Closed-form bounds for a C₂₂H₁₆ hydrocarbon with four hexagons in the Hubbard model

The molecule is C₂₂H₁₆, with the SMILES C=CC1=CC=C2C(=CC3=CC=CC=C3)C=CC3=C2C1=CC=C3. Its 22 carbons, numbered in that order, have one π orbital each, and the 25 bonds are 1–2–…–14, 15–16–…–22, 3–19, 6–18, 7–15, 9–14 and 17–22. The Hamiltonian is H = −t Σ hᵢⱼ + U Σ nᵢ↑nᵢ↓, where hᵢⱼ = Σσ (c†ᵢσ cⱼσ + h.c.) hops along a bond. Here t = 1 and U = 2.4, so energies are in units of t.

We bracket E₀, the lowest energy of this finite lattice model with 22 π electrons, from the bond graph and its spectrum. Working figures are rounded, while bounds come from interval arithmetic.

Bounds are rounded outwards (lower ones down, upper ones up), and working figures to the nearest. Gaps and percentages come from the printed bounds.

The graph is bipartite, with the 11 atoms 1, 3, 5, 7, 9, 11, 13, 16, 18, 20 and 22 on one sublattice and 11 on the other, so by Lieb's theorem the ground state has spin 0. Its adjacency matrix A has no zero eigenvalues, and the eigenvalues are ±x, where y = x² solves y¹¹ − 25y¹⁰ + 265y⁹ − … − 36 = 0. So x = 2.5143, 2.1615, 1.9147, 1.7935, 1.3447, 1.2950, 1 (three times), 0.7613 and 0.2425. Dropping the repulsion gives E₀ ≥ −2Σx ≥ −30.055.

Langer and Mattis's bound splits H − 13.2 by spin, into two copies of Tσ + 0.6Σsᵢ(nᵢσ − ½), where Tσ is one spin's hopping and sᵢ = 2nᵢ,−σ − 1 = ±1 is conserved. With s the diagonal matrix of those signs, each is at least −½tr√(A² + 0.36 − 0.6(As + sA)). Changing sign on one sublattice reverses only the last term, so by concavity it can be dropped:
E₀ ≥ 13.2 − tr√(A² + 0.36) ≈ 13.2 − 2(2.5849 + 2.2432 + 2.0065 + 1.8912 + 1.4725 + 1.4272 + 3×1.1662 + 0.9693 + 0.6472) = −20.2812, and the certified bound is E₀ ≥ −20.282.

Counting closed walks avoids the eigenvalues. From tr A² = 50, Jensen's inequality gives E₀ ≥ 13.2 − 22√(25/11 + 0.36) ≥ −22.497. The graph has 25 bonds, 35 two-bond paths, 50 three-bond paths, seven three-armed stars and four 6-cycles, so tr A⁴ = 2×25 + 4×35 = 190 and tr A⁶ = 2×25 + 12×35 + 6×50 + 12×7 + 12×4 = 902. The Gauss rule with these moments of y = x² has nodes at the roots of 70y² − 431y + 375, 1.0487 and 5.1085, with weights 15.3669 and 6.6331. It can only overestimate √(y + 0.36), whose fourth derivative is negative, so E₀ ≥ −20.551, which recovers 88% of the 2.215 that Jensen lost.

For upper bounds, let the two spins fill the negative levels of −A with opposite staggered potentials ±Δ. At Δ = 0.4, with ω = √(x² + Δ²), each eigenvalue ±x contributes −x²/ω to the hopping energy and Δ/ω to the total staggered moment.

x | eigenvalues | ω | x²/ω | Δ/ω
2.5143 | 2 | 2.5459 | 2.4831 | 0.1571
2.1615 | 2 | 2.1982 | 2.1254 | 0.1820
1.9147 | 2 | 1.9560 | 1.8743 | 0.2045
1.7935 | 2 | 1.8376 | 1.7505 | 0.2177
1.3447 | 2 | 1.4029 | 1.2889 | 0.2851
1.2950 | 2 | 1.3554 | 1.2373 | 0.2951
1.0000 | 6 | 1.0770 | 0.9285 | 0.3714
0.7613 | 2 | 0.8600 | 0.6739 | 0.4651
0.2425 | 2 | 0.4678 | 0.1257 | 0.8551

The hopping energy is −28.6892, and the moment per atom is m = 0.34326. Each atom's double occupancy is (1 − mᵢ²)/4, and uneven moments only lower the total, so this spin-density wave's repulsion is at most 13.2(1 − m²) ≈ 11.6447, and E₀ ≤ −17.044. A self-consistent unrestricted determinant reaches −17.109, with |n↑ − n↓| = 0.62 (1), 0.56 (8), 0.45 (2), 0.42 (16), 0.40 (5, 15, 20, 22), 0.38 (4), 0.36 (10, 14), 0.35 (3), 0.34 (12), 0.33 (21), 0.32 (7), 0.31 (11, 13), 0.30 (6), 0.27 (17, 19), 0.26 (9) and 0.24 (18) on the atoms in brackets.

The free determinant Φ can also be mixed with Σ(nᵢ↑ − ½)(nᵢ↓ − ½)Φ. Φ's bond orders pᵢⱼ = (sign A)ᵢⱼ are 0.889 (1–2), 0.438 (2–3), 0.631 (3–4), 0.499 (3–19), 0.660 (4–5), 0.616 (5–6), 0.431 (6–7), 0.533 (6–18), 0.678 (7–8), 0.491 (7–15), 0.476 (8–9), 0.584 (9–10), 0.686 (10–11), 0.652 (11–12), 0.786 (15–16), 0.482 (16–17), 0.520 (17–18), 0.615 (17–22), 0.532 (18–19), 0.570 (19–20), 0.691 (20–21) and 0.645 (21–22) up to symmetry. Before rounding, they have Σp⁴ = 4.015 over all pairs and Σp³ = 5.957 over bonds. By Wick's theorem the new state has norm² v = (22 + 2×4.015)/16 = 1.877, and lies (30.055 + 2×5.957)/(4v) = 5.590 above Φ. This two-state mixture has about −16.855 + 2.795 − √(2.795² + 5.76v), and gives E₀ ≤ −18.375.

With the two-state mixture, −20.282 ≤ E₀ ≤ −18.375, a gap of 10% of that state's binding energy from separate atoms. Redoing the closed-form constructions at other U, with Δ retuned (to 0, the free determinant, for U ≤ 1), gives:

U | E₀ ≥ | ≤ spin-density wave | ≤ two-state mixture | gap to the best of these
0.5 | −27.487 | −27.304 | −27.387 | 0.37%
1 | −25.246 | −24.554 | −24.872 | 1.5%
2 | −21.533 | −19.066 | −20.173 | 6.7%
4 | −16.283 | −11.495 | −11.411 | 42%
8 | −10.537 | −6.107 | 5.430 | 73%
16 | −5.925 | −3.106 | 38.643 | 91%